Order of two Bloch levels at k = (0, 0, 1) in a body-centred tetragonal lattice with space group I4/mmm

A particle in the infinite continuum has H = −∇² + V, with

V = 0.2 C₁ + 0.2 C₂
C₁ = cos 2z
C₂ = cos x cos z + cos y cos z

The coordinates are the phases bᵢ·r of the conventional cell's reciprocal basis, so ∇² = ∂x² + ∂y² + 0.25∂z², with energies in units of ħ²b₁²/2m. Reciprocal vectors G = (h, j, l) have integer entries with h + j + l even, and |G|² = h² + j² + 0.25l².

At Bloch vector k = (0, 0, 1), sector A is even under (x, y, z) → (−x, y, z) and (−y, −x, z), and odd under (−x, y, −z). Sector B is even under (−x, y, z), (−y, −x, z) and (x, y, −z). Bound their lowest levels, E_A and E_B, and Δ = E_B − E_A.

Bounds are rounded outwards (lower ones down, upper ones up). Percentages, and bounds on Δ for this V, come from the printed numbers.

Term by term V ≥ −(0.2×1 + 0.2×2) = −0.6, and subdividing the cell proves V ≥ v = −0.301.

Sector A has symmetrized waves of kinetic energy 0.25, 2, 2.25, …, of which eight are needed.

function | kinetic energy t | mean square
f₁ = sin z | 0.25 | 1/2
f₂ = cos x sin 2z + cos y sin 2z | 2 | 1/2
f₃ = cos x cos y sin z | 2.25 | 1/8
f₄ = sin 3z | 2.25 | 1/2
f₅ = cos 2x sin z + cos 2y sin z | 4.25 | 1/2
f₆ = cos x cos y sin 3z | 4.25 | 1/8
f₇ = cos x sin 4z + cos y sin 4z | 5 | 1/2
f₈ = cos 2x sin 3z + cos 2y sin 3z | 6.25 | 1/2

C₁f₁ = −(1/2) f₁ + (1/2) f₄
C₂f₁ = (1/2) f₂
Vf₁ = −0.1 f₁ + 0.1 f₂ + 0.1 f₄
C₁f₂ = (1/2) f₇
C₂f₂ = (1/2) f₁ + f₃ + (1/2) f₄ + (1/4) f₅ + f₆ + (1/4) f₈
Vf₂ = 0.1 f₁ + 0.2 f₃ + 0.1 f₄ + 0.05 f₅ + 0.2 f₆ + 0.1 f₇ + 0.05 f₈

So f₁ has energy θ = 0.25 − 0.1 = 0.15, and squared couplings (after normalization) w₂ = 0.1² = 0.01 and w₄ = 0.1² = 0.01. Orthogonal to f₁ and f₂, H ≥ t + v ≥ 2.25 − 0.301 = 1.949. So E = 0.1396 is a lower bound if the Schur complement of H − E on f₁ and f₂ is nonnegative. Each other function lowers that by at most the product of its couplings over t + v − E, which leaves 1/2 × [[a, b], [b, c]], with
a = 0.0104 − 0.01/1.8094 ≥ 0.00487
c = 1.8604 − 0.02/1.8094 − 0.0125/3.8094 − 0.01/4.5594 − 0.0025/5.8094 ≥ 1.84344
|b| = |0.1 − 0.01/1.8094| ≤ 0.09448
As a > 0 and ac ≥ b², E_A ≥ 0.1396. From above, f₁ + u f₂ has energy (0.15 + 0.2 u + 2 u²)/(1 + u²), and u = −0.054 gives E_A ≤ 0.1447.

Sector B starts at t = 0.25, 1, 2, …, of which six are needed.

function | t | mean square
g₁ = cos z | 0.25 | 1/2
g₂ = cos x + cos y | 1 | 1
g₃ = cos x cos 2z + cos y cos 2z | 2 | 1/2
g₄ = cos x cos y cos z | 2.25 | 1/8
g₅ = cos 3z | 2.25 | 1/2
g₆ = cos 2x cos z + cos 2y cos z | 4.25 | 1/2

C₁g₁ = (1/2) g₁ + (1/2) g₅
C₂g₁ = (1/2) g₂ + (1/2) g₃
Vg₁ = 0.1 g₁ + 0.1 g₂ + 0.1 g₃ + 0.1 g₅
C₁g₂ = g₃
C₂g₂ = g₁ + 2 g₄ + (1/2) g₆
Vg₂ = 0.2 g₁ + 0.2 g₃ + 0.4 g₄ + 0.1 g₆

Here θ = 0.25 + 0.1 = 0.35, and w₂ = 0.1²×2 = 0.02, w₃ = 0.1² = 0.01 and w₅ = 0.1² = 0.01. Keeping g₁ and g₂, with E = 0.3106 below 2 − 0.301:
a = 0.0394 − 0.01/1.3884 − 0.01/1.6384 ≥ 0.02609
c = 1.3788 − 0.04/1.3884 − 0.04/1.6384 − 0.01/3.6384 ≥ 1.32282
|b| = |0.2 − 0.02/1.3884| ≤ 0.1856
As a > 0 and ac ≥ b², E_B ≥ 0.3106. From above, g₁ + u g₂ has energy (0.35 + 0.4 u + 2 u²)/(1 + 2 u²), and u = −0.15 gives E_B ≤ 0.3206.

So far 0.1659 ≤ Δ ≤ 0.181, which already puts A lower. Now let P project on a sector's n functions of least kinetic energy, listed above or not. Ritz's upper bound ignores the rest. Schur's lower bound keeps the couplings to them, but lowers V to −0.301 among them. Aronszajn's lowers W = V + 0.301 ≥ 0 to WP(PWP)⁻¹PW, and also bounds the second level, which Temple's inequality needs.

sector | n | Ritz (upper) | Schur | Aronszajn | Temple | (upper − best lower)/splitting | time
A | 1 | 0.150 | 0.138 | 0.138 | 0.137 | 7.0% | 4 ms
A | 4 | 0.140355 | 0.140321 | 0.140322 | 0.140270 | 0.019% | 3 ms
A | 10 | 0.14032446 | 0.14032442 | 0.14032442 | 0.14032433 | 2.3×10⁻⁵% | 3 ms
B | 1 | 0.350 | 0.288 | 0.295 | 0.258 | 32% | 3 ms
B | 3 | 0.3177 | 0.3115 | 0.3118 | 0.3026 | 3.4% | 2 ms
B | 7 | 0.312557 | 0.312532 | 0.312533 | 0.312396 | 0.014% | 2 ms
B | 16 | 0.31253442 | 0.31253440 | 0.31253440 | 0.31253421 | 1.2×10⁻⁵% | 3 ms

Hence 0.17220994 ≤ Δ ≤ 0.17221000, and A is lower. Among all the levels at this k (uncertified), E_A is band 1 and E_B is band 2.

First-order perturbation theory gives Δ = 0.2. Second order gives 0.15 − 0.01/1.75 − 0.01/2 ≈ 0.139286 for A, which is provably too low, by about 0.60% of |Δ|. For B it gives 0.35 − 0.02/0.75 − 0.01/1.75 − 0.01/2 ≈ 0.312619, which is provably too high, by about 0.049% of |Δ|.

By Hellmann–Feynman, ⟨C⟩ is a level's slope in that term's amplitude. The means in the converged states are uncertified, and the last column is proved.

term | mean in f₁ | in state A | in g₁ | in state B | Δ without the term
C₁ | −1/2 | −0.54 | 1/2 | 0.44 | [−0.0261, −0.0260]
C₂ | 0 | −0.05 | 0 | −0.31 | [0.199, 0.200]

Removing C₁ reverses the order.